A one-dimensional cluster ABC with contact forces

The real line holds one particle A of mass 4, one particle B of mass 3 and a fixed centre C. H = Σpᵢ²/2mᵢ + Σgᵢⱼδ(xᵢ − xⱼ) over three pairs (ħ = 1), where g(AB) = −2, g(AC) = −3 and g(BC) = 1. Is ABC stable, and where is the bottom E of its spectrum?

Decimal bounds, including those on the margin of stability, are rounded outwards (lower ones down, upper ones up). Percentages come from the printed bounds.

A pair of reduced mass μ has the cusp exp(−κ|x|), with κ = −μg: κ(AB) = 2 × 12/7 = 24/7, κ(AC) = 3 × 4 = 12 and κ(BC) = −1 × 3 = −3. So AB is bound at −½ × 24/7 × 2 = −24/7 and AC is bound at −½ × 12 × 3 = −18.

Share each particle's kinetic energy equally among its attractive pairs (two for A, one for B), which then have reduced masses μ(AB) = 24/11 and μ(AC) = 8. Dropping the BC repulsion leaves E ≥ −Σμg²/2 = −444/11 ≥ −40.3637.

Barta: E is at least the least Hψ/ψ of any positive ψ. The product ψ of the three cusps cancels every δ, and decays in each gap at the rate a = Σκ of the pairs spanning it. With vᵢ = −∂ᵢ ln ψ/mᵢ, the three orderings up to reflection have
ordering | a | v | Hψ/ψ = −Σ½mv² | probability
ABC | 108/7, 9 | −27/7, 15/7, 0 | −1458/49 − 675/98 = −513/14 | 1/58
ACB | 108/7, 3/7 | −27/7, 0, 1/7 | −1458/49 − 3/98 = −417/14 | 21/58
BAC | 3/7, 9 | −1/7, −15/7, 0 | −3/98 − 450/49 = −129/14 | 18/29
The least value, in ABC, proves E ≥ −513/14 ≥ −36.6429. The probabilities go as 1/Πa, and averaging gives E ≤ −6957/406 ≤ −17.1354.

The v need not be a gradient. Squaring ∂ᵢ + mᵢvᵢ proves E ≥ −max Σ½mv² whenever the separation speeds of two neighbours, before and after their exchange, add up to at least −2g: 4 for AB, 6 for AC and −2 for BC. The centre C keeps v = 0. The optimum rounds to this, with v reversed and negated in mirror images.
ordering | v | Σ½mv²
ABC | −2.48, 2.4, 0 | 20.9408
ACB | −3.22, 0, 0.4 | 20.9768
BAC | −1.9, −2.78, 0 | 20.8718
In ACB, for instance, AC has 3.22 + 2.78 = 6 with CAB and CB has 0.4 − 2.4 = −2 with ABC. Hence E ≥ −20.9768.

For an upper bound, let the rate in a gap depend freely on the two groups that it separates: a = 13.7 for A–BC, 2.4 for B–AC and 12.5 for C–AB.
ordering | probability | v | Σ½mv² | contacts Σga
ABC | 0.0839 | −3.425, 0.4, 0 | 23.70 | −27.4 + 12.5 = −14.9
ACB | 0.4371 | −3.425, 0, 0.8 | 24.42 | −41.1 + 2.4 = −38.7
BAC | 0.4790 | −0.8, −2.525, 0 | 13.71 | −4.8 − 37.5 = −42.3
The unrounded entries give E ≤ −19.1967, and sums of 3, 8 and 24 such functions give −19.4517, −19.6400 and −19.6570 (0.54 s).

Against E ≤ −19.6570, relative gaps are 105% for shared kinetic energy, 86% for Barta and 6.5% for the unrounded v, whose bound is −20.9332 (7 ms). Dropping the BC repulsion lowers that to −23.208. Uncertified, the optimum's multipliers (and the trial state) give probability 0.454 (0.462) to ACB, 0.346 (0.439) to BAC and 0.200 (0.099) to ABC, while ⟨δ⟩ is 3.96 (2.79) for AB, 11.68 (11.94) for AC and 1.09 (2.07) for BC.

Thresholds are −18 for B + AC, −24/7 for C + AB and 0 for A + BC. So ABC is stable, by at least 1.6570 and at most 2.9332, against B + AC.